Where Temple's bound loses for ¹A₁, ³A₁ and ³E in HeH₃³⁺ (regular tetrahedron, R = 3 bohr)

Two electrons move in the continuum around fixed nuclei: He, H(1), H(2) and H(3) form a regular tetrahedron of edge R, where R = 3. In atomic units Ĥ = h₁ + h₂ + 1/r₁₂, with h = −∇²/2 − 2/r_He − 1/r_H(1) − 1/r_H(2) − 1/r_H(3). Energies omit the nuclear repulsion, 3·1/3 + 3·2/3 = 3. The point group is C3v, with He at (0, 0, 1.47), H(1) at (1.73, 0, −0.98), H(2) at (−0.87, 1.50, −0.98) and H(3) at (−0.87, −1.50, −0.98). In each of the sectors ¹A₁ (totally symmetric), ³A₁ and ³E (transforming like x), the levels are E₀ ≤ E₁ ≤ …, with each multiplet counted once. How is a trial function's residual spread over kinetic energy, and what does weighting it gain?

Bounds are rounded outwards (lower ones and ρ down, upper ones up), and gaps and percentages come from the printed numbers. Gaps, w and w·m are rounded up, and shares of ‖r‖² down.

Certified lower bounds on the levels of h include −3.0129 (1a₁), −2.0383 (2a₁), −1.7277 (1e), −1.2911 (3a₁), −1.2904 (2e), −1.2545 (4a₁) and −1.0917 (3e). Their sums bound the levels of Ĥ, as the repulsion is positive. Bazley's projection, 1/r₁₂ ≥ (Q r₁₂ Q)⁻¹ with Q spanned by the pairs of 34 orbitals, restores part of it:

sector | some low configurations without repulsion | Bazley's E₀ ≥ | Bazley's E₁ ≥
¹A₁ | (1a₁)² −6.0258, 1a₁ 2a₁ −5.0512, 1a₁ 3a₁ −4.3040 | −5.0471 | −4.5958
³A₁ | 1a₁ 2a₁ −5.0512, 1a₁ 3a₁ −4.3040, 1a₁ 4a₁ −4.2674 | −4.6682 | −3.9329
³E | 1a₁ 1e −4.7406, 1a₁ 2e −4.3033, 1a₁ 3e −4.1046 | −4.3816 | −3.8814

For a normalized ψ of K symmetrized correlated Gaussians, λ = ⟨Ĥ⟩ is an upper bound and r = (Ĥ − λ)ψ is the residual. If λ < ρ ≤ E₁, then (Ĥ − E₀)(Ĥ − ρ) ≥ 0, which gives Temple's E₀ ≥ λ − ‖r‖²/(ρ − λ). Even with half its kinetic energy, h is certified to stay above −6. So with T the electrons' kinetic energy and any s > 0, Ĥ + c ≥ (T + s)/2 for c = 12 + s/2. Dividing the product by Ĥ + c discounts the residual's short wavelengths, and gives the weighted bound E₀ ≥ λ − μ(ρ + c)/(ρ − λ) for a certified μ ≥ 2⟨r|(T + s)⁻¹|r⟩. Both norms are rounded up far enough to cover the rounding of λ.

Both norms come from m(t) = ⟨r|exp(−tT)|r⟩, in which kinetic energies above about 1/t are damped: ‖r‖² = m(0), and μ must be at least 2∫exp(−st)m(t)dt over t > 0. That integrand is convex, so trapezoids overestimate it, and any μ ≥ Σ w·m will do. The weight w is exp(−st) times the lengths of the intervals beside t, with 2/s for the unbounded one. Each sector's first table has m for several bases, and that sum for the largest, all rounded up. Its second compares some smaller bases' gaps with their error, estimated by the height δ of their λ above the best one.

¹A₁ has ρ = −4.596, s = 2 and c = 13:

t | m, K = 8 | m, K = 32 | m, K = 128 | w | w·m
0 | 3.16 | 0.639 | 0.106 | 5.00×10⁻⁶ | 5.30×10⁻⁷
5×10⁻⁶ | not computed | not computed | 0.00875 | 2.00×10⁻⁵ | 1.75×10⁻⁷
2×10⁻⁵ | not computed | not computed | 0.00339 | 9.50×10⁻⁵ | 3.23×10⁻⁷
0.0001 | not computed | 0.0974 | 0.000861 | 0.000480 | 4.14×10⁻⁷
0.0005 | 1.36 | 0.0344 | 0.000245 | 0.00190 | 4.66×10⁻⁷
0.002 | 0.598 | 0.0128 | 9.02×10⁻⁵ | 0.00947 | 8.55×10⁻⁷
0.01 | 0.174 | 0.00350 | 2.51×10⁻⁵ | 0.0471 | 1.19×10⁻⁶
0.05 | 0.0336 | 0.000741 | 5.54×10⁻⁶ | 0.172 | 9.53×10⁻⁷
0.2 | 0.00738 | 0.000162 | 1.03×10⁻⁶ | 0.637 | 6.57×10⁻⁷
1 | 0.00102 | 1.44×10⁻⁵ | 7.42×10⁻⁸ | 0.244 | 1.82×10⁻⁸

The sum is at most 5.59×10⁻⁶. With μ = 5.59×10⁻⁶ and λ = −4.983175 the gap is 5.59×10⁻⁶·8.404/0.387175 ≤ 0.000122, against Temple's 0.106/0.387175 ≤ 0.274. So E₀ ∈ [−4.983297, −4.983175].

K | λ | δ | ‖r‖² | μ | Temple gap/δ | weighted gap/δ
1 | −4.619 | 0.364 | 6.66 | 0.604 | 796 | 606
2 | −4.862 | 0.121 | 6.17 | 0.197 | 192 | 51
4 | −4.940 | 0.0432 | 4.35 | 0.0776 | 293 | 44
8 | −4.969 | 0.0142 | 3.16 | 0.0288 | 597 | 46

³A₁ has ρ = −3.933, s = 5 and c = 14.5:

t | m, K = 8 | m, K = 32 | m, K = 128 | w | w·m
0 | 2.30 | 0.536 | 0.0869 | 5.00×10⁻⁶ | 4.35×10⁻⁷
5×10⁻⁶ | not computed | not computed | 0.00744 | 2.00×10⁻⁵ | 1.49×10⁻⁷
2×10⁻⁵ | not computed | not computed | 0.00306 | 9.50×10⁻⁵ | 2.91×10⁻⁷
0.0001 | not computed | 0.0643 | 0.000838 | 0.000480 | 4.03×10⁻⁷
0.0005 | 0.844 | 0.0184 | 0.000219 | 0.00190 | 4.17×10⁻⁷
0.002 | 0.295 | 0.00655 | 7.50×10⁻⁵ | 0.00941 | 7.06×10⁻⁷
0.01 | 0.0678 | 0.00207 | 2.08×10⁻⁵ | 0.0457 | 9.51×10⁻⁷
0.05 | 0.0160 | 0.000533 | 5.19×10⁻⁶ | 0.148 | 7.69×10⁻⁷
0.2 | 0.00453 | 0.000123 | 1.07×10⁻⁶ | 0.203 | 2.18×10⁻⁷

The sum is at most 4.34×10⁻⁶. With μ = 4.34×10⁻⁶ and λ = −4.6643697 the gap is 4.34×10⁻⁶·10.567/0.7313697 ≤ 0.0000628, against Temple's 0.0869/0.7313697 ≤ 0.119. So E₀ ∈ [−4.6644325, −4.6643697].

K | λ | δ | ‖r‖² | μ | Temple gap/δ | weighted gap/δ
1 | −4.319 | 0.345 | 5.12 | 0.411 | 38 | 33
2 | −4.563 | 0.101 | 4.97 | 0.143 | 78 | 24
4 | −4.639 | 0.0254 | 3.52 | 0.0410 | 196 | 24
16 | −4.6629 | 0.00147 | 1.07 | 0.00245 | 997 | 24
32 | −4.66418 | 0.000190 | 0.536 | 0.000381 | 3858 | 29

³E has ρ = −3.882, s = 5 and c = 14.5:

t | m, K = 8 | m, K = 32 | m, K = 128 | w | w·m
0 | 2.51 | 0.593 | 0.0852 | 2.00×10⁻⁵ | 1.71×10⁻⁶
2×10⁻⁵ | not computed | not computed | 0.00380 | 0.000100 | 3.80×10⁻⁷
0.0001 | not computed | 0.111 | 0.00114 | 0.000480 | 5.48×10⁻⁷
0.0005 | 1.07 | 0.0394 | 0.000438 | 0.00190 | 8.33×10⁻⁷
0.002 | 0.423 | 0.0132 | 0.000197 | 0.00941 | 1.86×10⁻⁶
0.01 | 0.0881 | 0.00353 | 7.94×10⁻⁵ | 0.0457 | 3.63×10⁻⁶
0.05 | 0.0202 | 0.000883 | 2.46×10⁻⁵ | 0.148 | 3.65×10⁻⁶
0.2 | 0.00597 | 0.000201 | 5.15×10⁻⁶ | 0.203 | 1.05×10⁻⁶

The sum is at most 1.37×10⁻⁵. With μ = 1.37×10⁻⁵ and λ = −4.375207 the gap is 1.37×10⁻⁵·10.618/0.493207 ≤ 0.000295, against Temple's 0.0852/0.493207 ≤ 0.173. So E₀ ∈ [−4.375502, −4.375207].

K | λ | δ | ‖r‖² | μ | Temple gap/δ | weighted gap/δ
1 | −3.992 | 0.383 | 4.99 | 0.417 | 118 | 105
2 | −4.240 | 0.135 | 4.94 | 0.161 | 102 | 35
4 | −4.338 | 0.0372 | 3.60 | 0.0534 | 212 | 33
8 | −4.365 | 0.0102 | 2.51 | 0.0156 | 509 | 34
16 | −4.3730 | 0.00221 | 1.41 | 0.00382 | 1299 | 37

At most 2.72 m(t) of ‖r‖² can lie at kinetic energies T < 1/t, so the rest lies higher. That share is shown for the largest basis, using a lower bound on its ‖r‖². The table also gives the factors by which the error and the two norms fall as K grows, and the enclosure's width relative to the ionization energy (the ion's ground energy, from a separate trial function, less this level's upper bound: −3.012 + 4.983 = 1.971 for ¹A₁, −3.012 + 4.664 = 1.652 for ³A₁, −3.012 + 4.375 = 1.363 for ³E).

sector | share of ‖r‖² | K | δ falls by | μ by | ‖r‖² by | width | seconds for the largest basis
¹A₁ | 1 − 2.72·0.00875/0.105 ≥ 77% at T > 200000 | 2 → 8 | 8.5 | 6.8 | 2.0 | 0.0062% | 62
³A₁ | 1 − 2.72·0.00744/0.0867 ≥ 76% at T > 200000 | 4 → 32 | 134 | 108 | 6.6 | 0.0038% | 62
³E | 1 − 2.72·0.00380/0.0851 ≥ 87% at T > 50000 | 4 → 16 | 17 | 14 | 2.6 | 0.022% | 60